Barta's bound for the XY model on a polyhedron of 20 triangles and 4 quadrilaterals

For 16 spins 1/2, H = Σ (−SᵢˣSⱼˣ − SᵢʸSⱼʸ) over 38 bonds: the path 1–2–…–16, 1–4, 1–5, 2–6, 3–6, 3–9, 3–10, 4–8, 4–9, 5–7, 5–8, 6–10, 7–10, 7–14, 7–15, 8–12, 8–14, 9–11, 9–12, 10–15, 11–15, 11–16, 12–14, 13–16. Bound the lowest energy E with total Sᶻ = 0, and the step from E to the lowest energy with Sᶻ = 1.

Bounds are rounded outwards (lower ones down, upper ones up) unless marked “about”, and the stars' minima are rounded down. Errors and the step's range come from the printed bounds.

Every exchange element is −1/2, though the graph has odd loops, so E ≥ min Hψ/ψ for any ψ > 0 on the 12,870 configurations with 8 spins down. If a counts antiparallel bonds, ψ = 1 has Hψ/ψ = −0.5a. As a is at most 28 and averages 38×2×8×8/(16×15) = 304/15, −14 ≤ E ≤ −10.133.

Take ψ = tᵃ with t = 1.09. Exchanging an antiparallel bond's spins adds −½t^(the change in a) to the diagonal energy. The worst configuration at each a:
a | configurations | down spins of the worst | Hψ/ψ
28 | 4 | {1,3,6,7,8,11,13,15} | −½(4t⁻¹ + 10t⁻² + 4t⁻³ + 6t⁻⁴ + 4t⁻⁵) ≥ −11.013
27 | 16 | {1,3,6,7,8,9,11,13} | −½(t + 1 + 4t⁻¹ + 8t⁻² + 6t⁻³ + 6t⁻⁴ + t⁻⁵) ≥ −11.014
26 | 144 | {2,4,5,7,9,11,13,15} | −½(4 + 8t⁻¹ + 12t⁻² + 2t⁻⁴) ≥ −11.429
25 | 320 | {2,4,5,7,8,10,11,13} | −½(4t + 4 + 4t⁻¹ + 9t⁻² + 2t⁻³ + 2t⁻⁴) ≥ −11.284
24 | 898 | {2,5,7…11,13} | −½(8t + 4 + 4t⁻¹ + 6t⁻² + 2t⁻⁴) ≥ −11.429
23 | 1280 | {1,3,5,7,9,10,11,13} | −½(t³ + t² + 4t + 7 + 2t⁻¹ + 7t⁻² + t⁻³) ≥ −11.171
22 | 1840 | {1,5,7…11,13} | −½(2t³ + 2t² + 6t + 3 + 4t⁻¹ + 4t⁻² + t⁻⁴) ≥ −11.126
21 | 1864 | {1,5,6,7,9,10,11,13} | −½(4t³ + 4t² + t + 7 + 3t⁻¹ + 2t⁻²) ≥ −11.230
20 | 1676 | {1,5,6,7,10,11,12,13} | −½(2t⁴ + 2t³ + 4t² + 6t + 6) ≥ −11.353
19 | 1648 | {2,5…9,11,12} | −½(t⁴ + 3t³ + 6t² + 4t + 4 + t⁻¹) ≥ −10.852
18 | 1152 | {1,3,6,9…13} | −½(2t⁶ + 2t⁵ + 2t⁴ + 2t³ + 4t² + 3 + 2t⁻² + t⁻⁴) ≥ −10.995
17 | 880 | {3…7,9,10,13} | −½(2t⁵ + 2t⁴ + 4t³ + 2t² + 2t + 5) ≥ −10.319
16 | 608 | {1,3,4,9…13} | −½(2t⁶ + 4t⁴ + 4t³ + 4t² + 2) ≥ −10.467
15 | 256 | {1,4,5,8…12} | −½(2t⁵ + 8t⁴ + t³ + 2t + 1 + t⁻¹) ≥ −9.882
14 | 184 | {2,3,6,9…13} | −½(4t⁶ + 4t⁵ + 3t⁴ + 2t² + 1) ≥ −10.237
13 | 72 | {1,4,5,7,8,9,12,14} | −½(2t⁶ + 5t⁴ + 4t³ + 2t²) ≥ −8.985
12 | 20 | {1,4,5,7,8,12,13,14} | −½(6t⁶ + 2t⁴ + 4t³) ≥ −9.033
10 | 8 | {1…8} | −½(4t⁵ + 4t³ + 2t²) ≥ −6.856
So E ≥ −11.429. Raising t worsens the row a = 20, and lowering it a = 24. Numerically, those values of a hold 10% and 15% of the true state's weight.

For comparison, a star of d bonds with Sᶻ = m has its lowest level at −Δ/4 − ½√((d+1)²/4 + (Δ² − 1)m²) if |m| ≤ (d − 1)/2, where Δ = 0 is the zz coupling. Its polarized states, at Δd/4, lie higher. H is half the sum of the stars of 3, 5 and 6 bonds around every site, with the minima −4/4, −6/4 and −½√(3.5² − 1×0.5²), so E ≥ ½(−4×1 − 8×1.5 − 4×1.733) = −11.466.

The eigenvector certifies −10.60423 ≤ E ≤ −10.60422. Barta's and Rayleigh's bounds, each optimized, with parameters counted after symmetry and errors relative to that upper end:
  tᵃ (1 parameter): −11.411 (7.6%) and −10.546 (0.55%)
  a factor per bond (7 parameters): −11.168 (5.3%) and −10.564 (0.38%)
  + pairs at distance 2 (17 parameters, 0.2 s): −10.767 (1.5%) and −10.60326 (0.0091%)
  + all pairs (20 parameters, 0.1 s): −10.765 (1.5%) and −10.60345 (0.0073%)
Rayleigh's best t is about 1.130, and at its unrounded value Barta's bound is about −12.1.

With 7 spins down, such functions give [−10.599, −10.43814]. So by them alone the step lies between −10.599 + 10.60345 = 0.00445 and −10.43814 + 10.765 = 0.32686. That sector's eigenvector certifies [−10.43893, −10.43892], and the two eigenvectors narrow the difference to [0.16529, 0.16531].